Is there a bond in the 5gφg state of an electron and the charges 1.3 and 1.3?

An electron in ℝ³ has H = −½Δ − 1.3/r_A − 1.3/r_B in atomic units, with A and B fixed R apart. In ξ = (r_A+r_B)/R and η = (r_B−r_A)/R, the level that becomes 5g in the united atom, 5gφg, has axial angular momentum m = 3, no node in ξ and one node in η. With its energy E(R), does W = E + 1.69/R have a well, or dip under its limit at infinite R?

Bounds are rounded outwards (lower ones down, upper ones up), with R²E rounded down and distances after "good to" up. The percentage and the limit on t come from the printed numbers, and are rounded down.

At large R, 5gφg becomes the antisymmetric pair of n = 4 parabolic states with n₁ = 0, n₂ = 0, at −169/3200. There W ≈ −0.05281 + 39/(100R) + 1200/(13R³) (uncertified), which repels at long range through the charges 1.3 and 0.3 of the fragments.

With E = −2p²/R², 2r_Ar_B(H−E) is the sum of X = −∂(ξ²−1)∂ + 9/(ξ²−1) + p²(ξ²−1) − 2.6Rξ on ξ > 1 and Y = −∂(1−η²)∂ + 9/(1−η²) + p²(1−η²) on |η| < 1. X's lowest eigenvalue α and Y's second β grow with p and cancel at the level, so 5gφg lies above a trial energy exactly when α + β > 0 there. On Laguerre and Legendre series, X and Y are diagonal plus a sum of squares. Dropping the squares beyond a cut gives exact floors under α and β, and zeroing the coefficients beyond it gives ceilings. At R = 80, cuts at N Laguerre and L Legendre terms of the right parity give:
N | L | W ≥ | W ≤ | above −169/3200?
2 | 2 | −0.14004 | −0.03868 | undecided
2 | 3 | −0.10070 | −0.04469 | undecided
2 | 4 | −0.06463 | −0.04716 | undecided
2 | 5 | −0.04908 | −0.04772 | yes
2 | 6 | −0.04803 | −0.04778 | yes
3 | 7 | −0.04781 | −0.04780 | yes

By the virial theorem the product RE falls as R grows, with slope −⟨−½Δ⟩. So a floor under E at R keeps W ≥ −169/3200 inwards as far as (RE + 1.69)/(−169/3200). From R = 80:
E(80) ≥ −0.069, so RW ≥ 80×(−0.069) + 1.69 = −3.83, good to 72.6.
E(72.6) ≥ −0.0706, so RW ≥ 72.6×(−0.0706) + 1.69 = −3.43556, good to 65.1.
E(65.1) ≥ −0.0726, so RW ≥ 65.1×(−0.0726) + 1.69 = −3.03626, good to 57.5.
E(57.5) ≥ −0.0752, so RW ≥ 57.5×(−0.0752) + 1.69 = −2.634, good to 49.9.
E(49.9) ≥ −0.0785, so RW ≥ 49.9×(−0.0785) + 1.69 = −2.22715, good to 42.2.
E(42.2) ≥ −0.083, so RW ≥ 42.2×(−0.083) + 1.69 = −1.8126, good to 34.4.
E(34.4) ≥ −0.0892, so RW ≥ 34.4×(−0.0892) + 1.69 = −1.37848, good to 26.2.
E(26.2) ≥ −0.0984, so RW ≥ 26.2×(−0.0984) + 1.69 = −0.88808, good to 16.9.
E(16.9) ≥ −0.113, so RW ≥ 16.9×(−0.113) + 1.69 = −0.2197, good to 5.
E(5) ≥ −0.133, so RW ≥ 5×(−0.133) + 1.69 = 1.025, which isn't negative.
These 10 steps (40 ms) prove W ≥ −169/3200 for all R ≤ 80. They exclude neither a well above −169/3200 nor one beyond 80. The 0.39/R alone would allow steps of 0.39/(169/3200) ≈ 7.38; the first is 7.4, and the shortest but the last 7.4.

As the lowest level of its symmetry, 5gφg also has a concave R²E, since in lengths scaled by R it is the minimum of expectation values that are linear in R. So its chords are floors, and 4 of them (with coefficients shown rounded) do the same work:
0 to 10: R²E from 0 to −12.55, so W ≥ 0.435/R ≥ 0.043500
10 to 20: R²E from −12.55 to −43.03, so W ≥ 17.93/R² − 1.358/R ≥ −0.023075
20 to 40: R²E from −43.03 to −135.15, so W ≥ 49.09/R² − 2.916/R ≥ −0.043304
40 to 80: R²E from −135.15 to −441.16, so W ≥ 170.86/R² − 5.96025/R ≥ −0.051980

At R = 80, E ≤ −0.068930 lies at least 0.0161 under −169/3200, which is at least 76.2% of the repulsion 1.69/80. Multiplying both charges by t and dividing R by t multiplies E by t² and the repulsion by t³, so 5gφg would dip under its limit for t < 0.762.